Replacing the long-range repulsion in a C₁₁H₁₁ radical with one square by a short-range lower bound

The molecule is C₁₁H₁₁, with the SMILES [CH2]C(=CC=C)C1=C(C=C)C=C1. Its 11 carbons, numbered in that order, have one π orbital each, and the 11 bonds are 1–2–3–4–5, 6–7–8–9, 10–11, 2–6, 6–11 and 7–10. The Hamiltonian is H = −t Σ hᵢⱼ + U Σ nᵢ↑nᵢ↓ + Σ Vᵢⱼ(nᵢ − 1)(nⱼ − 1), where hᵢⱼ = Σσ (c†ᵢσ cⱼσ + h.c.) hops along a bond. Here t = 2.4 eV and U = 8 eV. The geometry is idealized as flat, with bonds of 1.4 Å, regular rings, radial bonds from the rings and 120° angles in the chains; 6–2–3–4, 1–2–6–11, 2–3–4–5 and 6–7–8–9 are trans. The last sum has each pair of atoms once. At r Å apart, Vᵢⱼ is the screened form U/(2√(1 + 0.6117r²)) rounded to 0.01 eV, which at the shortest distances gives 2.70 eV at 1.40 Å, 2.17 eV at 1.98 Å and 1.87 eV at 2.42 Å.

E₀ is the lowest energy of this finite Pariser–Parr–Pople model with 11 π electrons. How much of the repulsion can a short-range model keep, while staying below it as an operator?

Bounds are rounded outwards (lower ones down, upper ones up), and the uniform repulsion W is rounded down. Errors come from the printed numbers.

Up to one-body terms the repulsion is ½Σᵢⱼ Vᵢⱼnᵢnⱼ, with Vᵢᵢ = U. Some of its rows are:
atom 1: 8.00, 2.70, 1.87, 1.66, 1.16, 1.87, 1.53, 1.44, 1.05, 1.15, 1.28
atom 2: 2.70, 8.00, 2.70, 1.87, 1.31, 2.70, 1.77, 1.42, 1.04, 1.42, 1.77
atom 3: 1.87, 2.70, 8.00, 2.70, 1.87, 1.87, 1.28, 1.04, 0.82, 1.15, 1.53
atom 4: 1.66, 1.87, 2.70, 8.00, 2.70, 1.31, 0.99, 0.87, 0.70, 0.89, 1.09
atom 5: 1.16, 1.31, 1.87, 2.70, 8.00, 1.02, 0.81, 0.71, 0.60, 0.76, 0.92
atom 6: 1.87, 2.70, 1.87, 1.31, 1.02, 8.00, 2.70, 1.77, 1.28, 2.17, 2.70

Put xᵢ = nᵢ − 1, so that Σxᵢ = 0; all eigenvalues below are on such neutral vectors. If V − W is positive semidefinite on them, dropping ½x·(V − W)x can only lower the energy. This is Onsager's argument, and it leaves the repulsion W and a one-body potential. The simpler model's ground state, tried in the full H, also gives an upper bound. A uniform on-site W can be as large as V's least eigenvalue, 4.581 eV, whose charge pattern is (0.13, −0.43, 0.21, −0.09, 0.02, 0.54, −0.48, 0.23, −0.09, 0.28, −0.31). With W = 4.58 eV, the dropped term's mean in H's numerical ground state is spread over V's eigenvectors as follows.

eigenvalue v | ⟨x²⟩ along it | ½(v − 4.58)⟨x²⟩
4.581 | 0.4863 | 0.0002
4.783 | 0.4878 | 0.050
5.014 | 0.4658 | 0.101
5.154 | 0.4154 | 0.119
5.586 | 0.3091 | 0.155
5.803 | 0.2982 | 0.182
5.963 | 0.2665 | 0.184
7.578 | 0.1250 | 0.187
8.341 | 0.0998 | 0.188
11.074 | 0.0334 | 0.108

A small semidefinite program then chooses, for each of three ranges, a W that is positive semidefinite on neutral vectors and makes that mean nearly least, and V − W ⪰ 0 is checked exactly after rounding. The table has each entry where some W isn't 0.

atom or pair | V | W on-site | W up to one bond | W up to two bonds
1 | 8.00 | 5.96 | 6.18 | 5.79
2 | 8.00 | 3.96 | 5.60 | 5.74
3 | 8.00 | 5.25 | 5.43 | 5.53
4 | 8.00 | 4.26 | 5.55 | 6.37
5 | 8.00 | 6.08 | 6.50 | 7.11
6 | 8.00 | 4.89 | 4.80 | 6.29
7 | 8.00 | 3.96 | 5.37 | 5.95
8 | 8.00 | 4.93 | 5.78 | 5.77
9 | 8.00 | 5.09 | 6.19 | 6.27
10 | 8.00 | 5.18 | 5.90 | 6.22
11 | 8.00 | 4.29 | 5.66 | 6.43
1–2 | 2.70 | 0 | 0.70 | 0.61
2–3 | 2.70 | 0 | 0.51 | 0.49
2–6 | 2.70 | 0 | 0.33 | 0.85
3–4 | 2.70 | 0 | 0.31 | 0.74
4–5 | 2.70 | 0 | 0.86 | 1.51
6–7 | 2.70 | 0 | 0.21 | 0.98
6–11 | 2.70 | 0 | 0.13 | 1.16
7–8 | 2.70 | 0 | 0.51 | 0.63
7–10 | 2.70 | 0 | 0.42 | 0.90
8–9 | 2.70 | 0 | 0.78 | 0.80
10–11 | 2.70 | 0 | 0.69 | 1.18
1–3 | 1.87 | 0 | 0 | −0.17
1–6 | 1.87 | 0 | 0 | 0.19
2–4 | 1.87 | 0 | 0 | 0.13
2–7 | 1.77 | 0 | 0 | 0.15
2–11 | 1.77 | 0 | 0 | 0.15
3–5 | 1.87 | 0 | 0 | 0.33
3–6 | 1.87 | 0 | 0 | 0.18
6–8 | 1.77 | 0 | 0 | 0.15
6–10 | 2.17 | 0 | 0 | 0.62
7–9 | 1.87 | 0 | 0 | 0.16
7–11 | 2.17 | 0 | 0 | 0.60
8–10 | 1.77 | 0 | 0 | −0.04

Each interacting model's energy is certified by Barta's inequality in Lieb's cone of spin-reflection-positive states, in about 3.8 s. The best determinant found gives −17.878 eV, which is 1.517 eV above the last row's upper bound. Errors are measured from that bound, as shares of this correlation energy.

W | largest eigenvalue of V − W | dropped term's mean in H's state | Σ⟨nᵢ↑nᵢ↓⟩ in the simpler model | E₀ ≥ | E₀ ≤ | lower bound's error
none (Hartree) | 11.07 | 8.117 | degenerate | −30.191 | – | 712%
uniform on-site | 6.49 | 1.274 | 1.65 | −20.775 | −19.279 | 91%
on-site | 6.22 | 0.933 | 1.61 | −20.406 | −19.307 | 67%
up to one bond | 4.37 | 0.355 | 1.54 | −19.768 | −19.377 | 25%
up to two bonds | 3.37 | 0.208 | 1.52 | −19.609 | −19.390 | 14%
all of V | 0.00 | 0.000 | 1.49 | −19.396 | −19.395 | –

Cutting V off in the fluctuations x, while keeping the one-body potential, isn't safe. Taking U alone or U and the bonds' Vᵢⱼ as W leaves least eigenvalues of −3.42 and −3.74 eV in V − W, and gives energies of about −16.021 and −19.163 eV, both above E₀.